A ring of 26 squares around 1/10 of a flux quantum

· · A B · · ·
· · C D E F G
· · H I J K L
M N O P ○ Q R
S T U V W X ·
Y Z · · · · ·

A flux f = 1/10 threads the hole ○, and the lettered unit squares are field-free, with Neumann walls. Bound the lowest eigenvalue λ₁ of the continuum magnetic Laplacian.

Bounds, including those on the difference between two levels, are rounded outwards (lower ones down, upper ones up). Gaps and that difference come from the printed bounds.

For an upper bound, let ψ have constant modulus, and let its phase change only across the strips from the hole to the outside: W of length 1; EJ and QR of length 2; MNOP of length 4. They add like resistors, to Σ1/length = 9/4, so λ₁ ≤ (π/5)²/(26×9/4) ≤ 0.00675.

From below, split ψ into its means on the squares and a remainder, which costs at least π². That gives 1/λ₁ ≤ 1/a + 1/π², where a is the lowest level of the squares' graph Laplacian, with the phase π/5 on VW. Less 0.00244, that matrix has these Gaussian pivots:

square | neighbours | diagonal | pivot
A | B C | 1.99756 | 1.998
B | A D | 1.99756 | 1.497
C | A D H | 2.99756 | 2.330
D | B C E I | 3.99756 | 2.565
E | D F J | 2.99756 | 2.608
F | E G K | 2.99756 | 2.614
G | F L | 1.99756 | 1.615
H | C I O | 2.99756 | 2.418
I | D H J P | 3.99756 | 2.879
J | E I K | 2.99756 | 2.015
K | F J L Q | 3.99756 | 2.779
L | G K R | 2.99756 | 1.757
M | N S | 1.99756 | 1.998
N | M O T | 2.99756 | 2.497
O | H N P U | 3.99756 | 3.032
P | I O V | 2.99756 | 1.980
Q | K R X | 2.99756 | 2.489
R | L Q | 1.99756 | 0.758
S | M T Y | 2.99756 | 2.379
T | N S U Z | 3.99756 | 2.887
U | O T V | 2.99756 | 2.050
V | P U W | 2.99756 | 1.668
W | V X | 1.99756 | 1.398
X | Q W | 1.99756 | 0.361
Y | S Z | 1.99756 | 1.363
Z | T Y | 1.99756 | 0.00013

All 26 are positive, so a > 0.00244 and λ₁ ≥ 0.00243. On Crouzeix–Raviart triangles of diameter h:

h | edges | Liu's bound | linear Ritz | gap/Ritz | time
1 | 171 | 0.00270 | 0.00349 | 23% | 10 ms
1/2 | 654 | 0.00289 | 0.00322 | 10% | 30 ms
1/4 | 2556 | 0.00298 | 0.00312 | 4.5% | 50 ms
1/8 | 10104 | 0.003023 | 0.003075 | 1.7% | 0.3 s

Given Liu's bound on a higher level, Lehmann–Goerisch with quartic elements encloses two.

f | graph bound | given | λ₁ | λ₂ | strips' bound
1/16 | 0.000960 | λ₃ ≥ 0.335 | 0.001199 to 0.001200 | 0.1570 to 0.1571 | π²/3744 ≤ 0.00264
1/10 | 0.00243 | λ₃ ≥ 0.334 | 0.003048 to 0.003049 | 0.1555 to 0.1556 | 2π²/2925 ≤ 0.00675
1/8 | 0.00378 | λ₃ ≥ 0.332 | 0.004730 to 0.004732 | 0.1541 to 0.1542 | π²/936 ≤ 0.0106
1/4 | 0.0141 | λ₃ ≥ 0.322 | 0.01775 to 0.01776 | 0.1429 to 0.1430 | π²/234 ≤ 0.0422
3/8 | 0.0278 | λ₃ ≥ 0.312 | 0.03460 to 0.03461 | 0.1274 to 0.1275 | π²/104 ≤ 0.0950
7/16 | 0.0332 | λ₃ ≥ 0.309 | 0.04125 to 0.04126 | 0.1210 to 0.1211 | 49π²/3744 ≤ 0.130
1/2 | 0.0353 | λ₃ ≥ 0.308 | 0.04387 to 0.04388 | 0.1185 to 0.1186 | 2π²/117 ≤ 0.169

At f = 1/2 they avoid crossing by 0.0746 to 0.0748, and the lower quartic state has these probabilities, in percent and uncertified:

   ·    ·  4.9  4.7    ·    ·    ·
   ·    ·  4.8  4.3  3.4  2.6  2.2
   ·    ·  4.7  4.0  3.0  1.9  1.7
 6.7  6.0  4.7  3.6    ○  0.7  1.1
 6.9  6.2  4.7  2.7  0.6 <0.1    ·
 7.1  6.8    ·    ·    ·    ·    ·